Lehmann's bounds on four ¹A₁ levels of BHe₂⁷⁺ (isosceles triangle with apex angle 120°, R = 1.5 bohr)

Two electrons move in the continuum around fixed nuclei: He(1) and He(2) are each a distance R from B, at an angle of 120°, where R = 1.5. In atomic units Ĥ = h₁ + h₂ + 1/r₁₂, with h = −∇²/2 − 2/r_He(1) − 5/r_B − 2/r_He(2). Energies omit the nuclear repulsion, 2·10/1.5 + 4/2.598 ≈ 14.873. The point group is C2v, with He(1) at (0, 1.30, −0.42), B at (0, 0, 0.33) and He(2) at (0, −1.30, −0.42). In the sector ¹A₁ (totally symmetric), the levels are E₀ ≤ E₁ ≤ …, with each multiplet counted once. Enclose the lowest few together.

Energy bounds are rounded outwards (lower ones and ρ down, upper ones up), and certified gaps are rounded up. Heights above E₀ and their percentages come from the printed bounds.

The states of h below −1.98 are counted by the eigenvalues above 1 of its Birman–Schwinger kernel. Expanding that in 1950 Sturmians, with a bound on the rest, shows that eigenvalue number 29 is at most 0.979, so there are only 28: 12×a₁ + 7×b₂ + 6×b₁ + 3×a₂. Gaussian orbitals |i⟩ approximate those, and 3×b₁ + 7×a₁ + 4×b₂ + a₂ more allow for correlation. Bounds on their residuals prove h ≥ Σ eᵢ|i⟩⟨i| − 1.98(1 − P), where P projects on all 43. These are the main ones used below, with their radius about the centre of charge, their mean inverse distance from each kind of centre (which shows where they sit) and their e:

orbital | √⟨r²⟩ | ⟨1/r_He(1)⟩ | ⟨1/r_B⟩ | e
1a₁ | 0.476 | 0.67 | 5.00 | −15.179
2a₁ | 1.17 | 1.06 | 1.09 | −6.567
3a₁ | 1.2 | 0.63 | 1.29 | −5.357
4a₁ | 1.4 | 0.96 | 1.05 | −4.600
5a₁ | 1.7 | 0.65 | 0.77 | −3.718
6a₁ | 1.9 | 0.53 | 0.69 | −3.301
7a₁ | 2.4 | 0.47 | 0.64 | −2.923

Without repulsion a configuration has its bare energy, the sum of its e. A state with an electron outside P is only known to lie above −15.179 − 1.98 = −17.159, a ceiling on every bound from these orbitals. Bazley's projection restores part of the repulsion: by Cauchy–Schwarz, 1/r₁₂ is at least the operator that is (Q r₁₂ Q)⁻¹ on a set Q of configurations and 0 elsewhere, so that replacement lowers every level.

Alone in Q, a configuration is lifted by 1/⟨r₁₂⟩, which is less than its true ⟨1/r₁₂⟩, while the others stay at their bare energies. The lowest few are:

sector | configuration | bare | ⟨r₁₂⟩ | bare + 1/⟨r₁₂⟩ | ⟨1/r₁₂⟩
¹A₁ | (1a₁)² | −15.179 − 15.179 = −30.358 | 0.4377 | −28.07 | 3.13
¹A₁ | 1a₁ 2a₁ | −15.179 − 6.567 = −21.746 | 1.245 | −20.94 | 1.06
¹A₁ | 1a₁ 3a₁ | −15.179 − 5.357 = −20.536 | 1.036 | −19.57 | 1.31
¹A₁ | 1a₁ 4a₁ | −15.179 − 4.600 = −19.779 | 1.409 | −19.07 | 0.988
¹A₁ | 1a₁ 5a₁ | −15.179 − 3.718 = −18.897 | 1.712 | −18.31 | 0.777
¹A₁ | 1a₁ 6a₁ | −15.179 − 3.301 = −18.480 | 1.827 | −17.93 | 0.679
¹A₁ | 1a₁ 7a₁ | −15.179 − 2.923 = −18.102 | 2.117 | −17.63 | 0.638

That projection supplies a ρ ≤ Eₙ. Take the lowest n Ritz functions ψ of K correlated Gaussians, with upper bounds λ and residuals r = (Ĥ − λ)ψ. If their matrix of (Ĥ − x)(Ĥ − ρ) has k negative eigenvalues, then at least k levels lie between x and ρ, so Eₙ₋ₖ > x. That is Lehmann's bound. Even with half its kinetic energy, h is certified to stay above −32. So with T the electrons' kinetic energy and any s > 0, Ĥ + c ≥ (T + s)/2 for c = 64 + s/2. Dividing the product by Ĥ + c gives a weighted bound, in which (ρ + c)μ takes the place of ‖r‖² when x is near λ, for a certified μ ≥ 2⟨r|(T + s)⁻¹|r⟩. For comparison, "one by one" estimates the gap from applying that to single functions from the top down, each taking as its ρ the better of the result for the level above and Bazley's bound on it.

¹A₁ has 19·20/2 (a₁⊗a₁) + 11·12/2 (b₂⊗b₂) + 9·10/2 (b₁⊗b₁) + 4·5/2 (a₂⊗a₂) = 311 configurations. With Q made from the lowest orbitals:

orbitals | size of Q | E₀ ≥ | E₁ ≥ | E₂ ≥ | E₃ ≥ | E₄ ≥
1 | 1 | −28.074 | −21.746 | −20.536 | −19.779 | −18.897
2 | 3 | −28.042 | −20.927 | −20.536 | −19.779 | −18.897
3 | 4 | −28.041 | −20.922 | −20.536 | −19.779 | −18.897
4 | 5 | −28.038 | −20.921 | −20.536 | −19.779 | −18.897
6 | 10 | −28.021 | −20.916 | −19.779 | −19.538 | −18.897
9 | 20 | −27.976 | −20.873 | −19.529 | −18.997 | −18.480
13 | 34 | −27.968 | −20.864 | −19.524 | −18.995 | −18.272
28 | 133 | −27.947 | −20.854 | −19.483 | −18.966 | −18.240
35 | 209 | −27.894 | −20.832 | −19.441 | −18.948 | −18.214
43 | 311 | −27.632 | −20.800 | −19.380 | −18.865 | −18.175

Take n = 4, ρ = −18.175, s = 20 and c = 74. In brackets is each Ritz value's gap to its weighted lower bound, with both rounded outwards:

K | λ₀ | λ₁ | λ₂ | λ₃ | seconds
8 | −26.899 (no bound) | −20.158 (no bound) | −18.791 (no bound) | −18.156 (no bound) | 0.7
16 | −27.310 (11.550) | −20.605 (9.535) | −19.184 (9.028) | −18.626 (7.338) | 1.4
32 | −27.357 (0.240) | −20.737 (4.186) | −19.288 (3.012) | −18.779 (2.734) | 3.1
64 | −27.372 (0.026) | −20.759 (0.154) | −19.333 (0.510) | −18.810 (0.733) | 8.1
128 | −27.3735 (0.0037) | −20.763 (0.022) | −19.337 (0.063) | −18.815 (0.123) | 24
256 | −27.37373 (0.00053) | −20.7635 (0.0030) | −19.338 (0.011) | −18.816 (0.017) | 78

At K = 256, the certified gaps compare with the estimates from the matrix's diagonal alone:

level | ‖r‖²/(ρ − λ) | unweighted gap | μ(ρ + c)/(ρ − λ) | weighted gap | one by one
E₀ | 10.3/9.19873 ≈ 1.1 | 2.7 | 8.58×10⁻⁵·55.825/9.19873 ≈ 0.00052 | 0.00053 | 0.00069
E₁ | 5.91/2.5885 ≈ 2.3 | 7.4 | 0.000133·55.825/2.5885 ≈ 0.0029 | 0.0030 | 0.0052
E₂ | 6.42/1.163 ≈ 5.5 | 5.5 | 0.000209·55.825/1.163 ≈ 0.010 | 0.011 | 0.023
E₃ | 6.88/0.641 ≈ 11 | 4.2 | 0.000193·55.825/0.641 ≈ 0.017 | 0.017 | 0.017

Unweighted, λ − ‖r‖²/(ρ − λ) is lower for the top function (about −29.82) than for the first (−28.47), and counting down from ρ gives the lowest bound to E₀.

level | leading configurations (uncertified) | best enclosure | height above E₀
E₀ | (1a₁)² 98% | [−27.37426, −27.37373] | —
E₁ | 1a₁ 2a₁ 95% | [−20.7665, −20.7635] | [6.60723, 6.61076] (±0.027%)
E₂ | 1a₁ 3a₁ 93% | [−19.349, −19.338] | [8.02473, 8.03626] (±0.072%)
E₃ | 1a₁ 4a₁ 91% | [−18.833, −18.816] | [8.54073, 8.55826] (±0.10%)